A quantum Hall bilayer at total filling 2/3 of the n = 3 Landau level, with softened Coulomb repulsion

Spin-polarized electrons, half in each of two infinite planes, are confined to the n = 3 Landau level, at total filling ν = 2/3, with no tunnelling. Lengths are in magnetic lengths ℓ, and energies in e²/ℓ. The Coulomb law is softened over a length 0.5. The pair potential is v(r) = 1/√(r² + 0.25), with transform v̂(k) = 2π exp(−0.5k)/k. The level's form factor is F = 1 − (3/2)x + (3/8)x² − (1/48)x³, with x = k². Between the layers it is v_o = v(√(r² + d²)), for separations d = 0.4, 1.5 and 3. We bound ε, the least interaction energy per particle less the uniform mean field, in this projected model.

Bounds are rounded outwards: lower ones and their terms down, and upper ones (the trial states' energies) up. Gaps and percentages come from the printed numbers.

A particle has on average aₘ ≥ 0 partners of relative angular momentum m in its own layer, and bₘ ≥ 0 in the other. The guiding centres Rⱼ have three nonnegative structure factors s = ⟨|Σⱼσⱼ exp(ik·Rⱼ)|²⟩/N, averaged over angles. In s₊, σ = 1 and the mean density's peak is removed; in s₋, σ = ±1 by layer; and in sₓ, σ flips the layer. With [f] = ∫s f exp(−x/2) dx, x = k² and Laguerre's Lₘ(x),

aₘ = 2/3 − 2(−1)ᵐ + ([Lₘ]₊ + [Lₘ]₋)/2, bₘ = 2/3 + ([Lₘ]₊ − [Lₘ]₋)/2, [Lₘ]ₓ = (−1)ᵐ(2 − bₘ).

The last relation holds because swapping a pair's labels is, by the statistics, swapping its positions. Likewise aₘ = 0 for even m. With U_± = F²(v̂ ± v̂_o)/(8π), ε = ε₀ + ([U₊]₊ + [U₋]₋)/2, where ε₀ = −½∫(U₊ + U₋) exp(−x/2) dx = −0.22912, rounded down. Since s ≥ 0, any W ≤ U has [W] ≤ [U], and any Y ≥ 0 has [Y] ≥ 0. A certificate is a W whose moment the constraints bound from below. Interval arithmetic proves each inequality for all x > 0.

d = 0.4.
W₊ = 0.003645L₀ + 0.002345L₂ + 0.00169L₄ + 0.000495L₅ + 0.00309L₆ + 0.0008L₇ = 0.012065 − 0.038065x + 0.080585x²/2 − 0.10151x³/6 + 0.078515x⁴/24 − 0.035835x⁵/120 + 0.00869x⁶/720 − 0.0008x⁷/5040 ≤ U₊
W₋ = 0.001755L₀ + 0.001135L₂ + 0.00063L₄ + 0.000495L₅ + 0.00135L₆ + 0.00049L₇ = 0.005855 − 0.018795x + 0.040405x²/2 − 0.05162x³/6 + 0.040505x⁴/24 − 0.018885x⁵/120 + 0.00478x⁶/720 − 0.00049x⁷/5040 ≤ U₋

x | 0.5 | 0.8 | 0.9 | 2.5 | 4.6 | 5.1 | 6.2 | 10.3
U₊ | 0.05506 | 0.00029 | 0.00116 | 0.06917 | 4×10⁻⁶ | 0.00716 | 0.06517 | 0.1691
W₊ | 0.00119 | −0.00002 | 0.00009 | 0.00586 | −0.00005 | 0.00272 | 0.02066 | 0.06860
U₋ | 0.00273 | 0.00002 | 0.00008 | 0.00764 | 5×10⁻⁷ | 0.00112 | 0.01127 | 0.03745
W₋ | 0.00053 | −0.00001 | 0.00005 | 0.00282 | −0.00034 | 0.00111 | 0.01040 | 0.03716

So [W₊]₊ + [W₋]₋ = 0.02672 − 0.02413ν + 0.00189b₀ + 0.00121b₂ + 0.00106b₄ + 0.00099a₅ + 0.00174b₆ + 0.00129a₇ + 0.00031b₇, and ε ≥ −0.22912 + 0.00531 = −0.22381.

d = 1.5.
W₊ = 0.00425L₀ + 0.00299L₂ − 0.000005L₃ + 0.001335L₄ + 0.00134L₅ + 0.00319L₆ + 0.001195L₇ = 0.014295 − 0.04551x + 0.09733x²/2 − 0.12436x³/6 + 0.09771x⁴/24 − 0.045575x⁵/120 + 0.011555x⁶/720 − 0.001195x⁷/5040 ≤ U₊
W₋ = 0.00422L₀ + 0.00293L₂ + 0.000005L₃ + 0.001305L₄ + 0.00135L₅ + 0.00318L₆ + 0.001205L₇ = 0.014195 − 0.04536x + 0.09728x²/2 − 0.1245x³/6 + 0.09793x⁴/24 − 0.045735x⁵/120 + 0.011615x⁶/720 − 0.001205x⁷/5040 ≤ U₋
Y = 0.00003L₀ + 0.00001L₂ − 0.00001L₃ + 0.00001L₄ − 0.00001L₅ − 0.00001L₇ = 0.00002 + 0.00009x − 0.00027x²/2 + 0.00042x³/6 − 0.00039x⁴/24 + 0.00022x⁵/120 − 0.00007x⁶/720 + 0.00001x⁷/5040 ≥ 0

x | 0.5 | 0.8 | 2.3 | 4.8 | 4.9 | 6.4 | 10.8 | 11.1
U₊ | 0.04234 | 0.00021 | 0.04777 | 0.00077 | 0.00167 | 0.05010 | 0.07977 | 0.06192
W₊ | 0.00136 | −0.00003 | 0.00666 | 0.00071 | 0.00150 | 0.03399 | 0.07809 | 0.06097
U₋ | 0.01544 | 0.00010 | 0.03224 | 0.00064 | 0.00139 | 0.04399 | 0.07532 | 0.05863
W₋ | 0.00132 | −0.00004 | 0.00667 | 0.00055 | 0.00133 | 0.03363 | 0.07434 | 0.05670
Y | 0.00004 | 0.00004 | 0.00001 | 0.00006 | 0.00005 | 0.00003 | 0.00145 | 0.00171

So [W₊]₊ + [W₋]₋ − [Y]ₓ = 0.03646 − 0.02859ν + 0.00006b₀ + 0.00007b₂ + 0.00004b₄ + 0.00269a₅ + 0.00001b₆ + 0.0024a₇, and ε ≥ −0.22912 + 0.00870 = −0.22042.

d = 3.
W₊ = 0.004275L₀ − 0.000005L₁ + 0.003L₂ − 0.000005L₃ + 0.001305L₄ + 0.00137L₅ + 0.00322L₆ + 0.00122L₇ = 0.01438 − 0.04591x + 0.098435x²/2 − 0.126015x³/6 + 0.099155x⁴/24 − 0.04631x⁵/120 + 0.01176x⁶/720 − 0.00122x⁷/5040 ≤ U₊
W₋ = 0.004295L₀ + 0.000005L₁ + 0.00301L₂ + 0.000005L₃ + 0.001315L₄ + 0.00138L₅ + 0.00323L₆ + 0.00123L₇ = 0.01447 − 0.04619x + 0.098995x²/2 − 0.126715x³/6 + 0.099715x⁴/24 − 0.04659x⁵/120 + 0.01184x⁶/720 − 0.00123x⁷/5040 ≤ U₋
Y = 0.00002L₀ − 0.00001L₁ + 0.00001L₂ − 0.00001L₃ + 0.00001L₄ − 0.00001L₅ + 0.00001L₆ − 0.00001L₇ = 0.00001 + 0.00004x − 0.00012x²/2 + 0.00022x³/6 − 0.00024x⁴/24 + 0.00016x⁵/120 − 0.00006x⁶/720 + 0.00001x⁷/5040 ≥ 0

x | 0.5 | 0.8 | 1.8 | 4.8 | 6.5 | 10.9 | 15
U₊ | 0.03368 | 0.00017 | 0.03620 | 0.00071 | 0.05170 | 0.07189 | 0.5149
W₊ | 0.00135 | −0.00003 | 0.00534 | 0.00065 | 0.03793 | 0.07111 | 0.3039
U₋ | 0.02410 | 0.00014 | 0.03389 | 0.00070 | 0.05154 | 0.07186 | 0.5149
W₋ | 0.00136 | −0.00004 | 0.00536 | 0.00063 | 0.03797 | 0.07076 | 0.3050
Y | 0.00002 | 0.00002 | 0.00002 | 0.00006 | 0.00011 | 0.00131 | 0.00690

So [W₊]₊ + [W₋]₋ − [Y]ₓ = 0.03672 − 0.02876ν + 0.00275a₅ + 0.00245a₇, and ε ≥ −0.22912 + 0.00877 = −0.22035.

Upper bounds come from Hartree–Fock states. In a coherent one every electron is in the layers' even superposition, and in a staggered one each layer has its own shifted copy of the pattern.

State | d = 0.4 | d = 1.5 | d = 3
coherent uniform occupation | −0.1472 | −0.1278 | −0.1139
coherent stripes | −0.2054 (period 7.1) | −0.1803 (period 7.1) | −0.1608 (period 7.1)
coherent triangular Wigner crystal | −0.1991 (of holes) | −0.1767 (of holes) | −0.1578 (of holes)
coherent triangular crystal of 2-particle bubbles | −0.2041 (of holes) | −0.1799 (of holes) | −0.1606 (of holes)
coherent triangular crystal of 3-particle bubbles | −0.2086 (of holes) | −0.1830 (of holes) | −0.1632 (of holes)
coherent triangular crystal of 4-particle bubbles | −0.2056 (of holes) | −0.1807 (of holes) | −0.1614 (of holes)
coherent triangular crystal of 5-particle bubbles | −0.1976 (of holes) | −0.1743 (of holes) | −0.1564 (of holes)
staggered stripes | −0.1994 (period 13.2) | −0.1945 (period 7.1) | −0.1946 (period 7.1)
staggered triangular Wigner crystal | −0.1859 | −0.1818 | −0.1806
staggered square Wigner crystal | −0.1921 | −0.1845 | −0.1824
staggered square crystal of 2-particle bubbles | −0.1937 | −0.1938 | −0.1936

Optimized lower bounds follow, first from the pair constraints up to a given m, and last with one group of them left out.

Constraints | d = 0.4 | d = 1.5 | d = 3 | Time
s ≥ 0 alone | −0.2292 | −0.2292 | −0.2292 | –
m ≤ 1 | −0.2292 | −0.2292 | −0.2292 | 0.09 s
m ≤ 3 | −0.2292 | −0.2292 | −0.2292 | 0.09 s
m ≤ 5 | −0.2292 | −0.2292 | −0.2292 | 0.1 s
m ≤ 7 | −0.2238 | −0.2203 | −0.2202 | 0.3 s
m ≤ 11 | −0.2237 | −0.2193 | −0.2191 | 0.4 s
m ≤ 15 | −0.2236 | −0.2192 | −0.2190 | 0.8 s
m ≤ 19 | −0.2236 | −0.2192 | −0.2190 | 1 s
m ≤ 19 without the statistics' zeros | −0.2236 | −0.2194 | −0.2192 | –
m ≤ 18 without aₘ ≥ 0 | −0.2244 | −0.2228 | −0.2228 | –
m ≤ 19 without bₘ ≥ 0 | −0.2249 | −0.2192 | −0.2190 | –
m ≤ 19 without sₓ ≥ 0 | −0.2236 | −0.2192 | −0.2190 | –

With gaps relative to the best trial energy:
At d = 0.4, −0.2236 ≤ ε ≤ −0.2086 (7.2%).
At d = 1.5, −0.2192 ≤ ε ≤ −0.1945 (13%).
At d = 3, −0.2190 ≤ ε ≤ −0.1946 (13%).

The first amplitudes at the relaxations' optima are uncertified, and 0 means under 0.0005.

m | 0 | 1 | 2 | 3 | 4 | 5 | 6 | 7
pseudopotential Vₘ in a layer | 0.382 | 0.314 | 0.297 | 0.276 | 0.264 | 0.249 | 0.237 | 0.216
d = 0.4, Vₘ across | 0.367 | 0.308 | 0.290 | 0.270 | 0.258 | 0.243 | 0.230 | 0.212
d = 0.4, aₘ | 0 | 1.97 | 0 | 0.11 | 0 | 0 | 0 | 0
d = 0.4, bₘ | 0 | 0.65 | 0 | 2.74 | 0 | 1.79 | 0 | 0
d = 1.5, Vₘ across | 0.291 | 0.264 | 0.248 | 0.234 | 0.221 | 0.210 | 0.199 | 0.188
d = 1.5, aₘ | 0 | 2.01 | 0 | 0 | 0 | 0 | 0 | 0
d = 1.5, bₘ | 0 | 1.22 | 0 | 1.18 | 0.60 | 2.50 | 0 | 0
d = 3, Vₘ across | 0.219 | 0.207 | 0.197 | 0.188 | 0.180 | 0.173 | 0.166 | 0.159
d = 3, aₘ | 0 | 1.99 | 0 | 0.05 | 0 | 0 | 0 | 0
d = 3, bₘ | 0 | 1.22 | 0 | 1.06 | 1.24 | 0.87 | 1.21 | 1.27